The monomer–dimer gas on a three-dimensional net with coordination 3, 5 and 6

The infinite net has sites A, B and C in each cell (r₁,r₂,r₃). The bonds are A–B(0,−1,0), A–C, A–C(0,0,−1), B–B(1,0,1), B–C, B–C(0,0,−1), C–C(1,0,0) and their translates, where a bare letter means cell 0. Dimers cover bonds, no two sharing a site, with activity z = 2. Bound the pressure p = lim (ln Z)/N per site.

Bounds are rounded outwards (lower ones down, upper ones up), and the gaps between them come from the printed numbers.

By Heilmann–Lieb the matching polynomial's roots are real, with squares x ≤ 4(6 − 1) = 20. So p is the mean of g(x) = ½ ln(1 + 2x), whose derivatives alternate in sign. By Godsil, ⟨xᵏ⟩ counts closed walks of length 2k on the tree of self-avoiding paths.

From A, the paths of 1, 2, … steps number 3, 14, 58, 212, 812, and the closed walks of 2, 4, … steps 3, 3² + 4 + 2×5 = 23, 3³ + 2×3×14 + 4² + 2×5² + 58 = 235, then 2723 and 33787.
From B, the paths of 1, 2, … steps number 5, 20, 78, 292, 1108, and the closed walks of 2, 4, … steps 5, 5² + 2 + 2×4 + 2×5 = 45, 5³ + 2×5×20 + 2² + 2×4² + 2×5² + 78 = 489, then 5837 and 73673.
From C, the paths of 1, 2, … steps number 6, 22, 82, 318, 1210, and the closed walks of 2, 4, … steps 6, 6² + 2×2 + 2×4 + 2×5 = 58, 6³ + 2×6×22 + 2×2² + 2×4² + 2×5² + 82 = 652, then 7918 and 100844.
With two rings of 4 bonds per cell, the mean first departs from that on the tree of all non-reversing paths at k = 4: 5498 − 8×2/3 = 16478/3.

For k = 0, 1, …, the moments mₖ = ⟨xᵏ⟩ begin 1, 14/3, 42, 1376/3, 16478/3, 208304/3, 909696, 36676808/3. The means of (20 − x)xᵏ begin 46/3, 154/3, 1144/3, 11042/3, 121256/3, 1436992/3.

A Gauss, Radau or Lobatto rule replaces the spectrum by a few weighted nodes with the same moments up to order K, fixing none, one or both ends of x's range as nodes. The others are the roots of a polynomial that is orthogonal under the weight which vanishes at those ends. The rule integrates a Hermite interpolant of g, whose remainder has one sign, so rules with a node at 0 give lower bounds and the others upper bounds.
K = 1: Lobatto gives (23/30) g(0) + (7/30) g(20), so p ≥ 0.433.
   Gauss gives g(14/3), so p ≤ 1.168.
K = 2: Radau gives (13/27) g(0) + (14/27) g(9), so p ≥ 0.763.
   Radau gives 0.9208 g(77/23) + (91/1149) g(20) ≈ 0.940 + 0.147, so p ≤ 1.087.
K = 3: Lobatto gives (219/520) g(0) + (343/624) g(52/7) + (7/240) g(20) ≈ 0 + 0.7596 + 0.0542, so p ≥ 0.813.
   Gauss, from the roots of 91x² − 1182x + 1694, gives 0.6883 g(1.640) + 0.31173 g(11.349) ≈ 0.5004 + 0.4934, so p ≤ 0.994.
K = 4: Radau, from the roots of 847x² − 14329x + 45713, gives 0.31541 g(0) + 0.47634 g(4.266) + 0.20825 g(12.65) ≈ 0 + 0.537 + 0.340, so p ≥ 0.877.
   Radau, from the roots of 7227x² − 82939x + 97933, gives 0.6339 g(1.336) + 0.3553 g(10.14) + 0.01084 g(20) ≈ 0.4123 + 0.5432 + 0.0201, so p ≤ 0.976.
K = 5: Lobatto, from the roots of 97933x² − 1510344x + 4197775, gives 0.2880 g(0) + 0.4612 g(3.637) + 0.2467 g(11.79) + 0.004078 g(20) ≈ 0 + 0.4873 + 0.3950 + 0.0076, so p ≥ 0.889.
   Gauss, from the roots of 43255x³ − 904806x² + 4582187x − 3221314, gives 0.51230 g(0.83527) + 0.34022 g(6.6254) + 0.14748 g(13.457) ≈ 0.25161 + 0.45195 + 0.24549, so p ≤ 0.950.

Gaps are relative to the last row's midpoint, p ≈ 0.925, and some odd K are skipped.
K | p ≥ | p ≤ | gap/p
6 | 0.908 | 0.944 | 3.9%
7 | 0.912 | 0.934 | 2.4%
8 | 0.918 | 0.932 | 1.5%
10 | 0.9220 | 0.9276 | 0.61%
12 | 0.9235 | 0.9259 | 0.26%
These rules and 12 exact moments took 2 s. The Mayer series begins 14/3 − 42 + 5504/9 − 32956/3 ≈ −10411, with growing terms. At K = 8, knowing only x ≤ 40 gives p ≤ 0.934, and having no ceiling p ≤ 0.934, which multiply the gap by 1.1 and 1.1.

The covered share of the sites is ρ = ⟨zx/(1 + zx)⟩. Its derivatives in x alternate too, and the rules without the top node are Padé approximants. These are the first few.
ρ ≤ 14z/(3 + 14z) ≤ 0.9033
ρ ≥ 14z/(3 + 27z) ≥ 0.4912
ρ ≤ (1274z + 5082z²)/(273 + 3546z + 5082z²) ≤ 0.8261
ρ ≥ (11858z + 93884z²)/(2541 + 42987z + 137139z²) ≥ 0.6266
ρ ≤ (605570z + 7217154z² + 9663942z³)/(129765 + 2714418z + 13746561z² + 9663942z³) ≤ 0.7791
K = 12 gives 0.720 ≤ ρ ≤ 0.732. The Bethe approximation, which ignores rings, gives p ≈ 0.9240, and that is not excluded by the bounds.